The second electron miniband of an InGaAs-based superlattice with eight layers in 20.3 nm

At zero in-plane momentum, an electron's envelope u(z) has H = −(d/dz) p (d/dz) + V, with p = (38.1/m) meV nm² for a relative mass m. These model layers repeat without end:

layer | material | d (nm) | V (meV) | m
1 | In0.52Al0.48As | 1.2 | 520 | 0.075
2 | In0.53Ga0.47As | 3 | 0 | 0.043
3 | In0.52Al0.48As | 0.8 | 520 | 0.075
4 | In0.53Ga0.47As | 4 | 0 | 0.043
5 | In0.52Al0.48As | 0.8 | 520 | 0.075
6 | In0.53Ga0.47As | 5 | 0 | 0.043
7 | In0.52Al0.48As | 1.5 | 520 | 0.075
8 | In0.53Ga0.47As | 4 | 0 | 0.043

Enclose miniband 2 for all Bloch vectors, in meV.

All bounds are rounded outwards (lower ones down, upper ones up). Widths, gaps and percentages come from the printed bounds.

A free (Neumann) cut lets u jump, so it can only lower the levels. A hard (Dirichlet) one forces u = 0, and can only raise them. Neither leaves any dependence on the Bloch vector. Cutting all eight interfaces leaves boxes with levels V + p(jπ/d)², from j = 0 if free and j = 1 if hard. Here p ≈ 508, 886, 508, 886, 508, 886, 508, 886 and pπ²/d² ≈ 3482, 972, 7834, 547, 7834, 350, 2228, 547. Rounded outwards, the free levels start 0, 0, 0 and the hard ones 350, 547, 547.

Cutting through the middles of layers 1, 3, 5 and 7 leaves four wells.

between layers | lowest free levels ≥ | lowest hard levels ≤
1 and 3 | 113.1 | 425.3
3 and 5 | 75.1, 538.9 | 311.7
5 and 7 | 73.3, 400.8 | 193.4, 796.3
7 and 1 | 104.2 | 245.4, 1032.7

Sorted, these put miniband 2 in [75.1, 245.4] and miniband 3 above 104.2, which doesn't separate them.

Each level is certified by a count. A layer's solution with end values u and w gives ⟨H − E⟩ = a(u² + w²) − 2buw, where q = √(|E − V|/p), a = pq cot qd and b = pq/sin qd (hyperbolic if E < V). Adding these forms gives an exact Schur complement, a cyclic matrix in which neighbouring interfaces couple by −b (the last by +b if u is antiperiodic). So the levels below E number Σ ⌊qd/π⌋, over layers with E > V, plus that matrix's negative pivots (Wittrick–Williams).

By Floquet theory the bottom of miniband 2 is the second antiperiodic level. At E = 120.1, with p and q unrounded in the later columns:

layer | E − V | q | qd | a | b
1 | −399.9 | 0.8872 | 1.065 | 572.38 | 352.80
2 | 120.1 | 0.3682 | 1.104 | 164.19 | 365.20
3 | −399.9 | 0.8872 | 0.710 | 738.22 | 584.66
4 | 120.1 | 0.3682 | 1.473 | 32.12 | 327.79
5 | −399.9 | 0.8872 | 0.710 | 738.22 | 584.66
6 | 120.1 | 0.3682 | 1.841 | −90.29 | 338.48
7 | −399.9 | 0.8872 | 1.331 | 518.39 | 256.09
8 | 120.1 | 0.3682 | 1.473 | 32.12 | 327.79

From the interface before layer 1, the diagonal is 604.50, 736.57, 902.41, 770.34, 770.34, 647.93, 428.10, 550.51 and the corner entry 327.79. These rounded entries have pivots 605, 531, 651, 245, 332, −381, 729, 0.71, of the same signs as the exact ones, so the count is 0 + 1 = 1 and the bottom is above 120.1.

The top of miniband 2 is the second periodic level. At E = 150.7:

layer | E − V | q | qd | a | b
1 | −369.3 | 0.8526 | 1.023 | 561.67 | 357.59
2 | 150.7 | 0.4124 | 1.237 | 126.62 | 386.73
3 | −369.3 | 0.8526 | 0.682 | 730.55 | 588.31
4 | 150.7 | 0.4124 | 1.650 | −28.87 | 366.55
5 | −369.3 | 0.8526 | 0.682 | 730.55 | 588.31
6 | 150.7 | 0.4124 | 2.062 | −195.49 | 414.42
7 | −369.3 | 0.8526 | 1.279 | 505.88 | 261.36
8 | 150.7 | 0.4124 | 1.650 | −28.87 | 366.55

From the interface before layer 1, the diagonal is 532.80, 688.29, 857.17, 701.68, 701.68, 535.06, 310.39, 477.01 and the corner entry −366.55. These rounded entries have pivots 533, 448, 524, 40.6, −2608, 668, 53.2, −2.8, of the same signs as the exact ones, so the count is 0 + 2 = 2 and the top is below 150.7.

Bisecting on the same count gives the levels for each choice of cut:

cut at | bottom ≥ | top ≤ | excess over the last row's width | time
every interface | 0 | 547 | 1693% | –
every barrier | 75.1 | 245.4 | 458% | 0.4 s
middle of layer 1 only | 118.8 | 158.4 | 30% | 0.1 s on average
middle of layer 2 only | 119.8 | 157.0 | 22% | –
middle of layer 3 only | 117.1 | 153.3 | 19% | –
middle of layer 4 only | 102.8 | 150.7 | 57% | –
middle of layer 5 only | 93.1 | 156.0 | 106% | –
middle of layer 6 only | 103.9 | 156.6 | 73% | –
middle of layer 7 only | 116.7 | 150.7 | 11% | –
middle of layer 8 only | 118.6 | 154.9 | 19% | –
no cut | 120.14 | 150.64 | – | 0.1 s

With no cut, the bottom is also at most 120.15 and the top at least 150.63, so the width lies in [30.48, 30.50]. Miniband 1 ends in [90.25, 90.26], so the gap below lies in [29.88, 29.90]. Miniband 3 starts in [158.85, 158.86], so the gap above lies in [8.21, 8.23].